Barta's bound for the XXZ model on an 8-site fragment of the honeycomb lattice

For 8 spins 1/2, H = Σ (SᵢˣSⱼˣ + SᵢʸSⱼʸ + 0.5 SᵢᶻSⱼᶻ) over 8 bonds: 1–2, 1–3, 2–4, 3–5, 4–6, 5–6, 5–7, 6–8. Bound the lowest energy E with total Sᶻ = 0, and the step from E to the lowest energy with Sᶻ = 1.

Bounds are rounded outwards (lower ones down, upper ones up) unless marked “about”, and the stars' minima are rounded down. Errors and the step's range come from the printed bounds.

Rotating the sublattice {1,4,5,8} by π about z (Marshall) makes every exchange element −1/2, so E ≥ min Hψ/ψ for any ψ > 0 on the 70 configurations with 4 spins down. If a counts antiparallel bonds, ψ = 1 has Hψ/ψ = 1 − 0.75a. As a is at most 8 and averages 8×2×4×4/(8×7) = 32/7, −5 ≤ E ≤ −2.428.

Take ψ = tᵃ with t = 1.27. Exchanging an antiparallel bond's spins adds −½t^(the change in a) to the diagonal energy. The worst configuration at each a:
a | configurations | down spins of the worst | Hψ/ψ
8 | 2 | {2,3,6,7} | −1 − ½(5t⁻² + 2t⁻³ + t⁻⁴) ≥ −3.231
6 | 16 | {2,3,5,6} | −0.5 − ½(t² + 2 + t⁻¹ + 2t⁻²) ≥ −3.321
5 | 20 | {2,3,4,7} | −0.25 − ½(t³ + 2 + t⁻¹ + t⁻²) ≥ −2.978
4 | 16 | {3,4,5,6} | −½(4t²) ≥ −3.226
3 | 12 | {1,2,4,7} | 0.25 − ½(t³ + 2t²) ≥ −2.388
2 | 4 | {1,3,5,7} | 0.5 − ½(t⁴ + t²) ≥ −1.608
So E ≥ −3.321.

For comparison, a star of d bonds with Sᶻ = m has its lowest level at −Δ/4 − ½√((d+1)²/4 + (Δ² − 1)m²) if |m| ≤ (d − 1)/2, where Δ = 0.5 is the zz coupling. Its polarized states, at Δd/4, lie higher. H is the sum of the stars of 1, 2 and 3 bonds around {1,4,5,8}, with the minima −0.125 − 2/4, −0.125 − ½√(1.5² − 0.75×0.5²) and −0.125 − 4/4, so E ≥ −0.625 − 2×0.844 − 1.125 = −3.438.

The eigenvector certifies −2.98277 ≤ E ≤ −2.98276. Barta's and Rayleigh's bounds, each optimized, with parameters counted after symmetry and errors relative to that upper end:
  tᵃ (1 parameter): −3.321 (11%) and −2.902 (2.7%)
  a factor per bond (5 parameters): −3.142 (5.3%) and −2.951 (1.1%)
  + pairs at distance 2 (10 parameters): −3.067 (2.8%) and −2.970 (0.43%)
  + all pairs (12 parameters): −3.042 (2.0%) and −2.9777 (0.17%)
Rayleigh's best t is about 1.414, and at its unrounded value Barta's bound is about −4.0.

With 3 spins down, such functions give [−2.791, −2.7311]. So by them alone the step lies between −2.791 + 2.9777 = 0.1867 and −2.7311 + 3.042 = 0.3109. That sector's eigenvector certifies [−2.73442, −2.73441], and the two eigenvectors narrow the difference to [0.24834, 0.24836].